The spinless Salpeter equation for two quarks of mass 5 GeV in a Coulomb-plus-logarithmic potential

In the continuum in three dimensions (ħ = c = 1, r in GeV⁻¹), H = 2√(p² + 25) + V(r), with V = −0.1/r + 0.6 ln r. Bound the lowest level E for ℓ = 0, 1 and 2. Gaps are relative to the kinetic energy, without the rest mass.

Bounds are rounded outwards (lower ones down, upper ones up). Gaps and other percentages come from the printed numbers.

Two local substitutes for the root give lower bounds. One is Herbst's inequality, which in the sector ℓ is |p| ≥ C/r with C = 2Γ(ℓ/2 + 1)²/Γ(ℓ/2 + ½)². It's applied after √(p² + 25) ≥ s|p| + 5√(1 − s²) for any s in [0, 1]. The other uses that the square root is operator monotone: for any φ(r), 25 + p² ≥ M = 25 + φ′ + (2ℓ + 2)φ/r − φ², so H ≥ V + 2√M if M ≥ 0. From above, the root lies below each tangent (25 + p² + μ²)/(2μ), which gives a Schrödinger operator, and Ritz's method can take it exactly in momentum space. All bounds are proved in interval arithmetic. Brackets show the gap to the best bound on the other side.

For ℓ = 0, where the kinetic energy is about 0.385 (uncertified):
- With C = 2/π and s = 0.29, V + 0.58C/r ≥ 0.1192, with its minimum at r ≈ 0.45, and the mass adds about 9.5703, so E ≥ 9.689 (121%).
- φ = 0.5/r gives M = 0.25/r² + 25 and E ≥ 9.480 (175%), tightest at r ≈ 0.32.
- φ = 0.07/r + 2.01r/(0.5 + r) gives M = 0.0651/r² + 25 + 5.7486/(0.5 + r) − 2.01r/(0.5 + r)² − 4.0401r²/(0.5 + r)² and E ≥ 10.138 (4.6%), tightest at r ≈ 1.0.
- φ = 0.02/r + 2.1r/(0.5 + r) + 0.5e^(−5r) gives M = 0.0196/r² + 25 + 6.216/(0.5 + r) − 2.1r/(0.5 + r)² − 4.41r²/(0.5 + r)² + 0.98e^(−5r)/r − 2.5e^(−5r) − 2.1r e^(−5r)/(0.5 + r) − 0.25e^(−10r) and E ≥ 10.143 (3.3%), tightest at r ≈ 1.3.
- The best φ solves a Klein–Gordon problem: a validated node count shows 25 + p² ≥ max(10.15488 − V, 0)²/4, so E ≥ 10.15488 (0.20%).
- The nonrelativistic tangent μ = 5 adds 10 to the level of p²/5 + V, at most 0.170865, so E ≤ 10.17087 (4.2%).
- The tangent μ = 5.19 adds about 10.006956 to the level of p²/5.19 + V, at most 0.157170, so E ≤ 10.16413 (2.4%).
- The radial function e^(−1.4r) has ⟨V⟩ ≈ −0.204101 and ⟨p²⟩ = 1.96, so Jensen's inequality would put its kinetic term below 10.384604. Its momentum density, ∝ p²/(p² + 1.96)⁴, gives about 10.369463, so E ≤ 10.16537 (2.7%).
- Polynomials of 4, 6 and 8 terms times e^(−3r) give E ≤ 10.1559077, 10.1556560 and 10.1556537 (2.8 s).
So 10.15488 ≤ E ≤ 10.1556537, a gap of 0.20%. The last Ritz step gained 0.30% of that.

For ℓ = 1, where the kinetic energy is about 0.342 (uncertified):
- With C = π/2 and s = 0.26, V + 0.52C/r ≥ 0.7067, with its minimum at r ≈ 1.2, and the mass adds about 9.6561, so E ≥ 10.362 (65%).
- φ = 1.5/r gives M = 2.25/r² + 25 and E ≥ 10.331 (74%), tightest at r ≈ 1.1.
- φ = 0.065/r + 1.99r/(1 + r) gives M = 0.190775/r² + 25 + 9.6913/(1 + r) − 1.99r/(1 + r)² − 3.9601r²/(1 + r)² and E ≥ 10.5784 (1.6%), tightest at r ≈ 1.8.
- φ = 0.0588/r + 2.29r/(1 + r) − 0.7326r/(4 + r²) gives M = 0.17294256/r² + 25 + 11.180696/(1 + r) − 3.57684624/(4 + r²) − 2.29r/(1 + r)² − 5.2441r²/(1 + r)² + 3.355308r²/((1 + r)(4 + r²)) + 0.92849724r²/(4 + r²)² and E ≥ 10.58350 (0.15%), tightest at r ≈ 0.52, 1.4 and 2.6.
- The best φ gives E ≥ 10.583896 (0.029%).
- The nonrelativistic tangent μ = 5 adds 10 to the level of p²/5 + V, at most 0.593085, so E ≤ 10.59309 (2.7%).
- The tangent μ = 5.17 adds about 10.005590 to the level of p²/5.17 + V, at most 0.581981, so E ≤ 10.58758 (1.1%).
- The radial function r e^(−1.3r) has ⟨V⟩ ≈ 0.265364 and ⟨p²⟩ = 1.69, so Jensen's inequality would put its kinetic term below 10.332474. Its momentum density, ∝ p⁴/(p² + 1.69)⁶, gives about 10.326662, so E ≤ 10.59203 (2.4%).
- Polynomials of 4, 6 and 8 terms times r e^(−2.5r) give E ≤ 10.5841147, 10.5839962 and 10.5839962 (3.0 s).
So 10.583896 ≤ E ≤ 10.5839962, a gap of 0.029%. The last Ritz step gained under 0.1% of that.

For ℓ = 2, where the kinetic energy is about 0.329 (uncertified):
- With C = 8/π and s = 0.26, V + 0.52C/r ≥ 1.0278, with its minimum at r ≈ 2.0, and the mass adds about 9.6561, so E ≥ 10.683 (45%).
- φ = 2.5/r gives M = 6.25/r² + 25 and E ≥ 10.672 (48%), tightest at r ≈ 1.9.
- φ = 0.17/r + 2.175r/(2 + r) gives M = 0.8211/r² + 25 + 14.4855/(2 + r) − 2.175r/(2 + r)² − 4.730625r²/(2 + r)² and E ≥ 10.8286 (0.37%), tightest at r ≈ 3.0.
- φ = 0.144/r + 2.55r/(2 + r) − 0.1303r e^(−0.2r) gives M = 0.699264/r² + 25 − 0.8745736e^(−0.2r) + 0.02606r e^(−0.2r) + 17.1156/(2 + r) − 0.01697809r²e^(−0.4r) + 0.66453r²e^(−0.2r)/(2 + r) − 2.55r/(2 + r)² − 6.5025r²/(2 + r)² and E ≥ 10.82920 (0.19%), tightest at r ≈ 1.3 and 2.9.
- The best φ gives E ≥ 10.829791 (0.012%).
- The nonrelativistic tangent μ = 5 adds 10 to the level of p²/5 + V, at most 0.8372520, so E ≤ 10.837252 (2.3%).
- The tangent μ = 5.16 adds about 10.0049612 to the level of p²/5.16 + V, at most 0.8271376, so E ≤ 10.832099 (0.70%).
- The radial function r² e^(−1.3r) has ⟨V⟩ ≈ 0.5070304 and ⟨p²⟩ = 1.69, so Jensen's inequality would put its kinetic term below 10.3324731. Its momentum density, ∝ p⁶/(p² + 1.69)⁸, gives about 10.3287008, so E ≤ 10.835732 (1.8%).
- Polynomials of 4, 6 and 8 terms times r² e^(−2r) give E ≤ 10.82985046, 10.82982898 and 10.82982891 (3.3 s).
So 10.829791 ≤ E ≤ 10.82982891, a gap of 0.012%. The last Ritz step gained 0.18% of that.

The step from ℓ = 0 to ℓ = 1 is therefore between 0.42824 and 0.42912 GeV.